A ring of 26 squares around 1/3 of a flux quantum

· · · A · · · ·
· B C D E F G ·
H I J K ○ L M N
· O ○ ○ ○ ○ P ·
Q R S T U V W ·
· · X Y Z · · ·

A flux f = 1/3 threads the hole ○, and the lettered unit squares are field-free, with Neumann walls. Bound the lowest eigenvalue λ₁ of the continuum magnetic Laplacian.

Bounds, including those on the difference between two levels, are rounded outwards (lower ones down, upper ones up). Gaps and that difference come from the printed bounds.

For an upper bound, let ψ have constant modulus, and let its phase change only across the strips from the hole to the outside: E, O, P and V of length 1; CJ, FL, SX, TY and UZ of length 2; ADK and LMN of length 3; HIJK of length 4. They cross at right angles in J, K and L, and add like resistors, to Σ1/length = 89/12, so λ₁ ≤ (2π/3)²/(26×89/12) ≤ 0.0228.

From below, split ψ into its means on the squares and a remainder, which costs at least π². That gives 1/λ₁ ≤ 1/a + 1/π², where a is the lowest level of the squares' graph Laplacian, with the phase 2π/3 on RS. Less 0.013, that matrix has these Gaussian pivots:

square | neighbours | diagonal | pivot
A | D | 0.987 | 0.987
B | C I | 1.987 | 1.987
C | B D J | 2.987 | 2.484
D | A C E K | 3.987 | 2.571
E | D F | 1.987 | 1.598
F | E G L | 2.987 | 2.361
G | F M | 1.987 | 1.563
H | I | 0.987 | 0.987
I | B H J O | 3.987 | 2.347
J | C I K | 2.987 | 1.841
K | D J | 1.987 | 0.600
L | F M | 1.987 | 1.393
M | G L N P | 3.987 | 2.123
N | M | 0.987 | 0.516
O | I R | 1.987 | 1.072
P | M W | 1.987 | 1.050
Q | R | 0.987 | 0.987
R | O Q S | 2.987 | 1.009
S | R T X | 2.987 | 1.996
T | S U Y | 2.987 | 2.486
U | T V Z | 2.987 | 2.585
V | U W | 1.987 | 1.600
W | P V | 1.987 | 0.369
X | S Y | 1.987 | 1.342
Y | T X Z | 2.987 | 1.326
Z | U Y | 1.987 | 0.0013

All 26 are positive, so a > 0.013 and λ₁ ≥ 0.0129. On Crouzeix–Raviart triangles of diameter h:

h | edges | Liu's bound | linear Ritz | gap/Ritz | time
1 | 177 | 0.0143 | 0.0184 | 22% | 20 ms
1/2 | 666 | 0.0153 | 0.0170 | 10% | 60 ms
1/4 | 2580 | 0.01576 | 0.01640 | 3.9% | 80 ms
1/8 | 10152 | 0.01594 | 0.01620 | 1.6% | 0.4 s

Given Liu's bound on a higher level, Lehmann–Goerisch with quartic elements encloses two.

f | graph bound | given | λ₁ | λ₂ | strips' bound
1/12 | 0.000826 | λ₃ ≥ 0.158 | 0.001018 to 0.001019 | 0.1178 to 0.1179 | π²/6942 ≤ 0.00143
1/6 | 0.00329 | λ₃ ≥ 0.178 | 0.004063 to 0.004064 | 0.09895 to 0.09897 | 2π²/3471 ≤ 0.00569
1/4 | 0.00738 | λ₃ ≥ 0.198 | 0.009106 to 0.009107 | 0.08120 to 0.08122 | 3π²/2314 ≤ 0.0128
1/3 | 0.0129 | λ₃ ≥ 0.216 | 0.01606 to 0.01607 | 0.06502 to 0.06504 | 8π²/3471 ≤ 0.0228
5/12 | 0.0199 | λ₃ ≥ 0.228 | 0.02465 to 0.02467 | 0.05086 to 0.05087 | 25π²/6942 ≤ 0.0356
1/2 | 0.0256 | λ₃ ≥ 0.233 | 0.03154 to 0.03155 | 0.04210 to 0.04211 | 6π²/1157 ≤ 0.0512

At f = 1/2 they avoid crossing by 0.0105 to 0.0106, and the lower quartic state has these probabilities, in percent and uncertified:

   ·    ·    ·  6.2    ·    ·    ·    ·
   ·  7.1  6.8  6.1  4.5  2.8  2.1    ·
 7.1  6.8  6.8  6.4    ○  2.1  1.5  1.4
   ·  6.0    ○    ○    ○    ○  0.4    ·
 5.4  5.0  3.7  2.5  1.4  0.3 <0.1    ·
   ·    ·  3.3  2.5  1.8    ·    ·    ·